Delsarte–Yudin bounds for 55 particles on the sphere S⁵ with the harmonic contact repulsion max(0, 1 − r/1.4)²

N = 55 classical particles lie on the unit sphere in ℝ⁶, and r is the chord between two. The energy E sums max(0, 1 − r/1.4)² over all 1485 pairs, and E₀ is its minimum. Particles may coincide.

Bounds are rounded outwards (lower ones down, upper ones up). Gaps and the slack on the trial come from the printed bounds, and shares of the slack are rounded so that they add up.

Write max(0, 1 − r/1.4)² as f(t), with t = x·y = 1 − r²/2. The zonal polynomials of S⁵ are P₁ = t, P₂ = (6t² − 1)/5, P₃ = (8t³ − 3t)/5, P₄ = (80t⁴ − 48t² + 3)/35, P₅ = (24t⁵ − 20t³ + 3t)/7, … By the addition theorem, each structure factor S_k = 1 + (2/55) Σ_pairs P_k(t) is a sum of squares. For h = Σ c_k P_k,
E = 1512.5 c₀ − 27.5 h(1) + Σ_pairs (f − h) + 27.5 Σ_(k≥1) c_k S_k,
so E₀ ≥ 1512.5 c₀ − 27.5 h(1) if h ≤ f and c₁, c₂, … ≥ 0. Numerically f = 0.0310 + 0.117 P₁ + 0.193 P₂ + 0.181 P₃ + 0.0978 P₄ + 0.0373 P₅ + 0.0367 P₆ + 0.0473 P₇ + 0.0307 P₈ + … No coefficient with 1 ≤ k ≤ 20 is below −10⁻⁵.

Linear programs find h, and interval arithmetic proves h ≤ f. The dual optimum (uncertified) gives a particle w partners at each contact point t, and its first negative S_k shows the least degree worth trying next. Up to degree 1 nothing beats h = 0 noticeably.
degree | t (w) with w ≥ 0.01 | f(t) | lower bound | next S_k ≤ −0.002 (k ≤ 14) | seconds
2 | −1 (7.3), 0.135 (46.7) | 0, 0.004 | 4.7 | S₃ = −9.9 | 0.07
3 | −0.442 (24.7), 0.338 (29.3) | 0, 0.032 | 25.54 | S₄ = −2.5 | 0.04
4 | −1 (0.69), −0.457 (20), 0.177 (26), 0.586 (7.2) | 0, 0, 0.007, 0.123 | 29.345 | S₇ = −1.3 | 0.07
7 | −0.847 (1.8), −0.427 (19.3), 0.161 (24.1), 0.555 (8.8) | 0, 0, 0.006, 0.106 | 29.534 | – | 0.08

The best of 300 descents has, numerically, 55 inequivalent sites, with t from −0.94 to 0.686. Its S_k start 0.00011, 0.00050, 0.00099, 0.010, 1.3, 1.7, 0.50, 0.80. Its verified energy gives 29.534 ≤ E₀ ≤ 30.115. Random positions average 46.09, so the correlation energy (the amount that the upper bound saves) is 15.98. Relative to the correlation energy, the gap is 159% at degree 2, 29% at 3, 4.8% at 4 and 3.6% at 7.

A short certificate is exactly
h = 0.02954 + 0.1122 P₁ + 0.1824 P₂ + 0.1571 P₃ + 0.0621 P₄ + 0.0084 P₇,
with h ≤ f proved on 17 subintervals. It has h(1) = 0.55174 against f(1) = 1, so E₀ ≥ 29.506. Its slack on the trial is 0.609. From unrounded values, the S_k supply 23.1% of that, including S₄ (2.9%) and S₇ (19.0%). The table shares out the rest, assigning the trial's pairs to the nearest local minimum of f − h.
t | P₁, P₂, P₃, P₄, P₇ | f | h | pairs | share of slack
−0.846 | −0.846, 0.659, −0.461, 0.275, 0.067 | 0 | −0.00002 | 63 | 2.9%
−0.427 | −0.427, 0.019, 0.132, −0.088, −0.032 | 0 | −0.00002 | 559 | 30.3%
0.161 | 0.161, −0.169, −0.09, 0.052, −0.038 | 0.00558 | 0.00556 | 598 | 27.5%
0.556 | 0.556, 0.171, −0.059, −0.12, 0.047 | 0.10686 | 0.10686 | 265 | 16.2%

The same h gives E₀ ≥ 0.01477N² − 0.27587N for every N.
N | lower | upper
53 | 26.867 | 27.423
54 | 28.172 | 28.778
55 | 29.506 | 30.115
56 | 30.870 | 31.511
57 | 32.263 | 32.932